Boundary terms in a cluster bound for the t–J model on the maple-leaf lattice at n = 2/3

Spin-½ electrons move on an infinite two-dimensional lattice with sites A, B, C, D, E and F in each cell, and the operators c are projected so that no site is doubly occupied. Each cell's bonds, with the far end's cell offset in brackets, are of three types:
  α: A–B, A–F, B–C, C–D, D–E, E–F
  β: A–D(1,0), B–E(0,1), F–C(1,−1)
  γ: A–E(1,0), B–D(1,0), B–F(0,1), C–E(0,1), A–C(1,−1), F–D(1,−1)
Each site has five bonds.

  H = Σ_bonds [−t T_ij + J(S_i·S_j − (1/4) n_i n_j)],

with T_ij = Σ_σ (c†_iσ c_jσ + h.c.), n_i = n_i↑ + n_i↓ and S_i the spin at i. Here t = −1 and J = 1.5. There are n = 2/3 electrons per site, or 4 per cell, and e is the ground-state energy per site.

Take the cluster A00 B00 E01 F01 D10, with sites numbered 1 to 5 in that order. Sites are named by position, so B10 is site B of cell (1,0). Which equalities between the means of equivalent operators raise its lower bound on e most, once the weights of H's own terms are optimized?

Bounds are rounded outwards (lower ones down, upper ones up). Gaps and percentages come from the printed numbers.

Averaging a ground state over the lattice's symmetries keeps its energy and gives equivalent terms equal means. All sites are equivalent. So if a cluster operator h has the same total coefficient, for each type of term, as one cell of H − μ Σ n_i, then 6e − 4μ = ⟨h⟩, which is at least the lowest level λ of h over all sectors of particle number and Sᶻ. Each bound has its own best μ, and a cluster's means refer to a mixture of the lowest states of h with the right density. The cluster has the bonds α 12 34, β 15 23, γ 24 25 45. Equal weights give
  h = 3(T_12 + T_34) + 1.5(T_15 + T_23) + 2(T_24 + T_25 + T_45) + 4.5(S_1·S_2 + S_3·S_4) − 1.125(n_1 n_2 + n_3 n_4) + 2.25(S_1·S_5 + S_2·S_3) − 0.5625(n_1 n_5 + n_2 n_3) + 3(S_2·S_4 + S_2·S_5 + S_4·S_5) − 0.75(n_2 n_4 + n_2 n_5 + n_4 n_5) − μ[1.2(n_1 + n_2 + n_3 + n_4 + n_5)],
and e ≥ −1.9096 at μ ≈ −1.71. The largest sector has 30 states. Some of the means that should agree are (uncertified)
  T_12 −0.420, T_34 −0.702;
  S_1·S_2 −0.292, S_3·S_4 −0.166;
  n_1 n_2 0.510, n_3 n_4 0.257;
  T_15 −0.241, T_23 −0.267;
  S_1·S_5 −0.050, S_2·S_3 −0.098;
  n_1 n_5 0.386, n_2 n_3 0.403;
  T_24 0.041, T_25 −0.414, T_45 −0.507;
  S_2·S_4 −0.106, S_2·S_5 0.034, S_4·S_5 −0.233;
  n_2 n_4 0.536, n_2 n_5 0.389, n_4 n_5 0.351;
  n_1 0.744, n_2 0.758, n_3 0.538, n_4 0.706, n_5 0.588.
The optimized weights, at μ = −1.8, round to
  h = 3.35 T_12 + 2.65 T_34 + 1.34 T_15 + 1.66 T_23 + 2.84 T_24 + 2.4 T_25 + 0.76 T_45 + 5.38 S_1·S_2 + 3.62 S_3·S_4 + 1.09 S_1·S_5 + 3.41 S_2·S_3 + 3.55 S_2·S_4 + 3.58 S_2·S_5 + 1.87 S_4·S_5 − 0.84 n_1 n_2 − 1.41 n_3 n_4 − 1.335 n_1 n_5 + 0.21 n_2 n_3 − 1.32 n_2 n_4 − 2.64 n_2 n_5 + 1.71 n_4 n_5 + 1.92 n_1 + 4.45 n_2 + 1.63 n_3 + 0.92 n_4 + 1.88 n_5.
With 0, 1, 2, … electrons the lowest levels are about 0.00, −1.97, −3.770, −3.781, −3.784, −2.16. The proved minimum gives e ≥ [−3.7838 − 1.8 × 4]/6 ≥ −1.8307. A separate certificate, not shown, has less rounded coefficients, and its own minimum over all particle numbers gives −1.8298.

Upper bounds come from trial states. Uncorrelated sites, filled at random, have energy −5/12. A Fermi sea with one fixed spin direction on each site in a tripled cell (hardly any net spin, densities that differ by up to 0.54 on equivalent sites) gives e ≤ −1.1355. Separate strips holding 9/10 of the bonds, in matrix-product states of bond dimension 120, give e ≤ −1.4107. A gap is the distance from a lower bound to −1.4107, relative to the energy −5/12 + 1.4107 ≈ 0.9940 gained over the uncorrelated sites.

If operators O₁ and O₂ are equivalent in the lattice, a multiple of O₁ − O₂ may be added to h, and the best one forces ⟨O₁⟩ = ⟨O₂⟩. We write S_ij = ½ c†_i σ c_j + h.c. (σ being the Pauli matrices). For the five types of operator whose means disagree most, among simple ones on up to three orbitals, imposing just the most violated relation gives
  n_2 T_35 − n_5 T_14, with mean 0.071: e ≥ −1.8282;
  S_5·S_23 − S_4·S_15, with mean 0.060: e ≥ −1.8261;
  n_4 T_15 − n_5 T_23, with mean 0.055: e ≥ −1.8274;
  S_5·S_14 − S_2·S_35, with mean 0.054: e ≥ −1.8265;
  S_4·S_25 − S_2·S_45, with mean 0.053: e ≥ −1.8270.
Each step below makes such trials and keeps the best, reoptimizing all coefficients. An arrow is a translation, and ~ another symmetry.
step | O₁ | O₂ | their sites | ⟨O₁⟩, ⟨O₂⟩ before | both after | lower bound | its rise as a share of the starting gap
1 | S_5·S_23 | S_4·S_15 | D10 B00 E01 ~ F01 A00 D10 | 0.060, 0.0004 | 0.016 | −1.8261 | 0.9%
2 | S_4·S_25 | S_2·S_45 | F01 B00 D10 ~ B00 F01 D10 | 0.059, −0.008 | 0.022 | −1.8222 | 0.9%
3 | n_4 T_15 | n_5 T_23 | F01 A00 D10 ~ D10 B00 E01 | −0.001, −0.081 | −0.009 | −1.8161 | 1.5%
4 | n_2 T_45 | n_5 T_24 | B00 F01 D10 ~ D10 B00 F01 | −0.265, −0.312 | −0.282 | −1.8137 | 0.6%
5 | n_2 T_35 | n_5 T_14 | B00 E01 D10 ~ D10 A00 F01 | 0.127, 0.046 | 0.068 | −1.8114 | 0.5%
6 | n_5 S_2·S_4 | n_2 S_4·S_5 | D10 B00 F01 ~ B00 F01 D10 | −0.035, −0.057 | −0.047 | −1.8090 | 0.6%
7 | n_3 T_24 | n_1 T_25 | E01 B00 F01 ~ A00 B00 D10 | −0.296, −0.333 | −0.308 | −1.8077 | 0.3%
8 | n_1 n_4 | n_3 n_5 | A00 F01 ~ E01 D10 | 0.467, 0.446 | 0.460 | −1.8071 | 0.1%
9 | n_5 S_1·S_4 | n_2 S_3·S_5 | D10 A00 F01 ~ B00 E01 D10 | −0.002, −0.018 | −0.003 | −1.8061 | 0.2%
10 | S_4·S_12 | S_5·S_34 | F01 A00 B00 ~ D10 E01 F01 | 0.075, 0.042 | 0.056 | −1.8051 | 0.2%
11 | S_2·S_34 | S_5·S_12 | B00 E01 F01 ~ D10 A00 B00 | 0.162, 0.153 | 0.158 | −1.8047 | 0.1%
12 | n_5 S_2·S_3 | n_4 S_1·S_5 | D10 B00 E01 ~ F01 A00 D10 | −0.096, −0.103 | −0.101 | −1.8042 | 0.1%

Optimizing the weights of H's terms imposes 16 relations and gives −1.8298. Whole families add to that:
family | more relations | lower bound | share of that gap closed
+ n_k T_ij | 11 | −1.8135 | 3.9%
+ n_k S_i·S_j | 11 | −1.8154 | 3.4%
+ S_k·S_ij | 11 | −1.8171 | 3.0%
+ n_k n_i n_j | 3 | −1.8288 | 0.2%
+ n_i n_j | 1 | −1.8294 | 0.1%
+ T_ij | 1 | −1.8294 | 0.1%
+ S_i·S_j | 1 | −1.8294 | 0.1%
+ the families on up to two orbitals together | 3 | −1.8289 | 0.2%
+ the families on up to three orbitals together | 39 | −1.8002 | 7.1%
The single families' largest mismatches at the optimized weights are n_2 T_35 0.110 against n_5 T_14 0.039; n_5 S_2·S_4 −0.025 against n_4 S_2·S_5 −0.059; S_5·S_23 0.060 against S_4·S_15 0.0004; n_3 n_4 n_5 0.230 against n_1 n_2 n_4 0.214; n_3 n_5 0.481 against n_1 n_4 0.464; T_35 0.134 against T_14 0.096; S_1·S_4 −0.047 against S_3·S_5 −0.067.
The last row took 0.2 s from a warm start, and the twelve chosen relations reach 86% of its gain over their starting point.

The gap 0.3895 of the best bound splits among the terms of H by the difference of their uncertified means:
term | coefficient per site | mean in the bound | in the best trial state | part of the gap
T_ij on α bonds | 1 | −0.5197 | −0.2751 | 0.245
S_i·S_j on α bonds | 1.5 | −0.2100 | −0.0674 | 0.214
n_i n_j on α bonds | −0.375 | 0.3625 | 0.4142 | −0.019
T_ij on β bonds | 0.5 | −0.1129 | −0.3482 | −0.118
S_i·S_j on β bonds | 0.75 | −0.1398 | −0.0224 | 0.088
n_i n_j on β bonds | −0.1875 | 0.3939 | 0.3913 | 0.0005
T_ij on γ bonds | 1 | −0.3164 | −0.2232 | 0.093
S_i·S_j on γ bonds | 1.5 | −0.0861 | −0.1602 | −0.111
n_i n_j on γ bonds | −0.375 | 0.3968 | 0.4042 | −0.003

Result: −1.8002 ≤ e ≤ −1.4107, a gap of 39%. The lower bound comes from adding the families on up to three orbitals together, by a separate certificate that is not shown. The best mean-field energy found, −1.1355, is too high by 0.2752 to 0.6647.